Handy–Bessis bounds for the double well 0.25x⁶ + 2x⁴ − 10x²

A particle on the whole line has H = ½p² + V, with V = 0.25x⁶ + 2x⁴ − 10x² and ħ = m = 1. V has local minima of −10.1 at x ≈ ±1.36; a local maximum of 0 at x = 0. Bound the lowest level, E₀.

Bounds, including derived ones, are rounded outwards (lower ones down, upper ones up). Widths come from the printed numbers, and keep two significant digits.

The lowest state has no node, so μₜ = ∫xᵗψ dx are the moments of a positive measure. For a test function h, (H − E)h = R with
  R = −0.5h″ + (0.25x⁶ + 2x⁴ − 10x² − E)h.
At E = E₀, ∫Rψ dx = 0. Taking h = xᵗ for even t gives
  0.25μₜ₊₆ + 2μₜ₊₄ − 10μₜ₊₂ − Eμₜ − 0.5t(t − 1)μₜ₋₂ = 0
With μ₀ = 1, in terms of E, μ₂ and μ₄,
  μ₆ = 4E + 40μ₂ − 8μ₄
  μ₈ = 4 − 32E − 320μ₂ + 4Eμ₂ + 104μ₄
  μ₁₀ = −32 + 416E + 4184μ₂ − 32Eμ₂ − 1152μ₄ + 4Eμ₄
  μ₁₂ = 416 − 4608E + 16E² − 46272μ₂ + 576Eμ₂ + 13436μ₄ − 64Eμ₄
  μ₁₄ = −4608 + 53968E − 256E² + 542016μ₂ − 7168Eμ₂ + 16E²μ₂ − 154464μ₄ + 1088Eμ₄

Their Hankel matrix must be positive. For instance,
  μ₂μ₆ − μ₄² = 4Eμ₂ + 40μ₂² − 8μ₂μ₄ − μ₄² ≥ 0
  μ₄μ₈ − μ₆² = −16E² − 320Eμ₂ + 4μ₄ + 32Eμ₄ − 1600μ₂² + 320μ₂μ₄ + 4Eμ₂μ₄ + 40μ₄² ≥ 0
Where that fails, some h has R > 0, which the integral above forbids at E₀. At E = −7.2,
  h = x¹² − 20x¹⁰ + 150x⁸ − 500x⁶ + 630x⁴ − 30x² + 120
  h″ = 132x¹⁰ − 1800x⁸ + 8400x⁶ − 15000x⁴ + 7560x² − 60
  R = 0.25x¹⁸ − 3x¹⁶ − 12.5x¹⁴ + 382.2x¹² − 2552.5x¹⁰ + 8232.5x⁸ − 14130x⁶ + 12576x⁴ − 5196x² + 894
R is positive, with minimum 15 at x ≈ ±1.85. As h > 0 too, the local energy E + R/h exceeds E, and E₀ > −7.2 (Barta).
At E = −5,
  h = x¹⁰ − 12x⁸ + 40x⁶ + 10x⁴ − 175x² + 40
  h″ = 90x⁸ − 672x⁶ + 1200x⁴ + 120x² − 350
  R = 0.25x¹⁶ − x¹⁴ − 24x¹² + 207.5x¹⁰ − 528.75x⁸ + 96x⁶ + 1280x⁴ − 1335x² + 375
R is positive, with minimum 1.7 at x ≈ ±0.788. Here h changes sign at x ≈ ±0.484 and ±1.92. Kept only where h < 0, so that hR < 0, the test function is a trial state of energy below E, so E₀ < −5.
The table has the best bounds found as more moments are used, each with an exactly checked h. Diagonalization guides the search for E. The interval's width is relative to the first excitation energy, E₁ − E₀ ≈ 0.0142.

moments up to | largest parity block | E₀ | width | seconds
x⁶ | 2 | ≥ −10.0790 | — | 0.02
x⁸ | 3 | ≥ −10.0790 | — | 0.02
x¹⁰ | 3 | ≥ −9.9410 | — | 0.02
x¹² | 4 | [−8.2310, 0.3480] | 600 | 0.03
x¹⁴ | 4 | [−8.1390, −3.4910] | 330 | 0.03
x¹⁶ | 5 | [−8.1390, −5.6710] | 170 | 0.04
x²⁰ | 6 | [−7.0028, −6.2424] | 54 | 0.04
x²⁴ | 7 | [−6.7568, −6.6168] | 9.9 | 0.06
x²⁸ | 8 | [−6.7528, −6.7055] | 3.3 | 0.07
x³² | 9 | [−6.7196, −6.7124] | 0.51 | 0.1
x⁴⁰ | 11 | [−6.71663, −6.71630] | 0.023 | 0.1

Any positive factor may multiply both the measure and the test function, which changes the recursion. With moments up to x²⁴, and factors scaled to the diagonalized state's size:

factor | E₀ | width
exp(−0.06x²) | [−6.7638, −6.6473] | 8.2
exp(−0.16x²) | [−6.7782, −6.6627] | 8.1
exp(−0.4x²) | [−6.7948, −6.6937] | 7.1
exp(−0.016x⁴) | [−6.7517, −6.6649] | 6.1
exp(−0.04x⁴) | [−6.7455, −6.6918] | 3.8
exp(−0.1x⁴) | [−6.7273, −6.7122] | 1.1

With the factor exp(−0.1x⁴),
  R = −0.5h″ + 0.4x³h′ + (0.17x⁶ + 2x⁴ − 9.4x² − E)h
  0.17μₜ₊₆ + 2μₜ₊₄ + 0.2(2t − 47)μₜ₊₂ − Eμₜ − 0.5t(t − 1)μₜ₋₂ = 0
At E = −6.734,
  h = x¹⁴ − 17x¹² + 107x¹⁰ − 264x⁸ + 31x⁶ + 472x⁴ + 611x² + 91.4
  h′ = 14x¹³ − 204x¹¹ + 1070x⁹ − 2112x⁷ + 186x⁵ + 1888x³ + 1222x
  h″ = 182x¹² − 2244x¹⁰ + 9630x⁸ − 14784x⁶ + 930x⁴ + 5664x² + 1222
  R = 0.17x²⁰ − 0.89x¹⁸ − 19.61x¹⁶ + 254.054x¹⁴ − 1306.008x¹² + 3621.578x¹⁰ − 5761.906x⁸ + 5156.692x⁶ − 2358.352x⁴ + 423.314x² + 4.4876
R is positive, with minimum 1.7 at x ≈ ±1.69. Also h > 0, so E₀ > −6.734.
At E = −6.7,
  h = x¹⁶ − 30x¹⁴ + 350x¹² − 1930x¹⁰ + 4600x⁸ − 1163x⁶ − 6630x⁴ − 9470x² − 1270
  h′ = 16x¹⁵ − 420x¹³ + 4200x¹¹ − 19300x⁹ + 36800x⁷ − 6978x⁵ − 26520x³ − 18940x
  h″ = 240x¹⁴ − 5460x¹² + 46200x¹⁰ − 173700x⁸ + 257600x⁶ − 34890x⁴ − 79560x² − 18940
  R = 0.17x²² − 3.1x²⁰ − 3.5x¹⁸ + 492.6x¹⁶ − 5009x¹⁴ + 24499.29x¹² − 68004.1x¹⁰ + 110941.1x⁸ − 104034x⁶ + 51926x⁴ − 11731x² + 961
R is positive, with minimum 3.0 at x ≈ ±1.07. Here h changes sign at x ≈ ±2.24, so E₀ < −6.7.

moments up to | E₀ with this factor | width | seconds
x⁶ | ≥ −9.4810 | — | 0.02
x⁸ | [−8.6510, 0.2010] | 620 | 0.03
x¹⁰ | [−8.6510, −4.7540] | 270 | 0.03
x¹² | [−8.1090, −4.9250] | 220 | 0.04
x¹⁴ | [−6.9518, −4.9250] | 140 | 0.03
x¹⁶ | [−6.9518, −6.5045] | 32 | 0.04
x²⁰ | [−6.7287, −6.6175] | 7.8 | 0.05
x²⁴ | [−6.7273, −6.7122] | 1.1 | 0.06
x²⁸ | [−6.71684, −6.71597] | 0.061 | 0.09
x³² | [−6.716414, −6.71626] | 0.011 | 0.1
x⁴⁰ | [−6.71640099, −6.71640044] | 3.9×10⁻⁵ | 0.2

E₀ is concave in the coefficient of x⁶ in V, with slope ⟨x⁶⟩. The same method gives E₀ ≥ −6.78678048 at 0.24 and E₀ ≥ −6.64784991 at 0.26. The chords to E₀ ≤ −6.71640044 at 0.25 put ⟨x⁶⟩ in [6.85, 7.04], and diagonalization gives 6.95.

Let E* be the lowest level for odd states. With test functions x exp(−0.1x⁴) h,
  R = −0.5h″ + (0.4x³ − x⁻¹)h′ + (0.17x⁶ + 2x⁴ − 9x² − E)h
  0.17μₜ₊₆ + 2μₜ₊₄ + 0.2(2t − 45)μₜ₊₂ − Eμₜ − 0.5t(t + 1)μₜ₋₂ = 0
  μ₆ = (100E + 900μ₂ − 200μ₄)/17
  μ₈ = (5100 − 20000E − 180000μ₂ + 1700Eμ₂ + 53940μ₄)/289
  μ₁₀ = (−1020000 + 5258000E + 47611000μ₂ − 340000Eμ₂ − 13304000μ₄ + 28900Eμ₄)/4913
At E = −6.76,
  h = x¹² − 22x¹⁰ + 180x⁸ − 630x⁶ + 660x⁴ + 533x² + 424
  h′ = 12x¹¹ − 220x⁹ + 1440x⁷ − 3780x⁵ + 2640x³ + 1066x
  h″ = 132x¹⁰ − 1980x⁸ + 10080x⁶ − 18900x⁴ + 7920x² + 1066
  R = 0.17x¹⁸ − 1.74x¹⁶ − 17.6x¹⁴ + 369.66x¹² − 2418.52x¹⁰ + 7995.41x⁸ − 14484.72x⁶ + 14169x⁴ − 6812.92x² + 1267.24
R is positive, with minimum 7.0 at x ≈ ±1.33. Also h > 0, so E* > −6.76.
At E = −6.6,
  h = x¹⁰ − 12x⁸ + 47x⁶ − 42x⁴ − 71x² − 31
  h′ = 10x⁹ − 96x⁷ + 282x⁵ − 168x³ − 142x
  h″ = 90x⁸ − 672x⁶ + 1410x⁴ − 504x² − 142
  R = 0.17x¹⁶ − 0.04x¹⁴ − 21.01x¹² + 163.06x¹⁰ − 540.47x⁸ + 905.73x⁶ − 744x⁴ + 230.4x² + 8.4
R is positive, with minimum 1.4 at x ≈ ±1.07. Here h changes sign at x ≈ ±2.10, so E* < −6.6.
Moments up to x⁴⁰ put E* in [−6.7021809, −6.70218029], and E* − E₀ in [0.01421954, 0.01422070].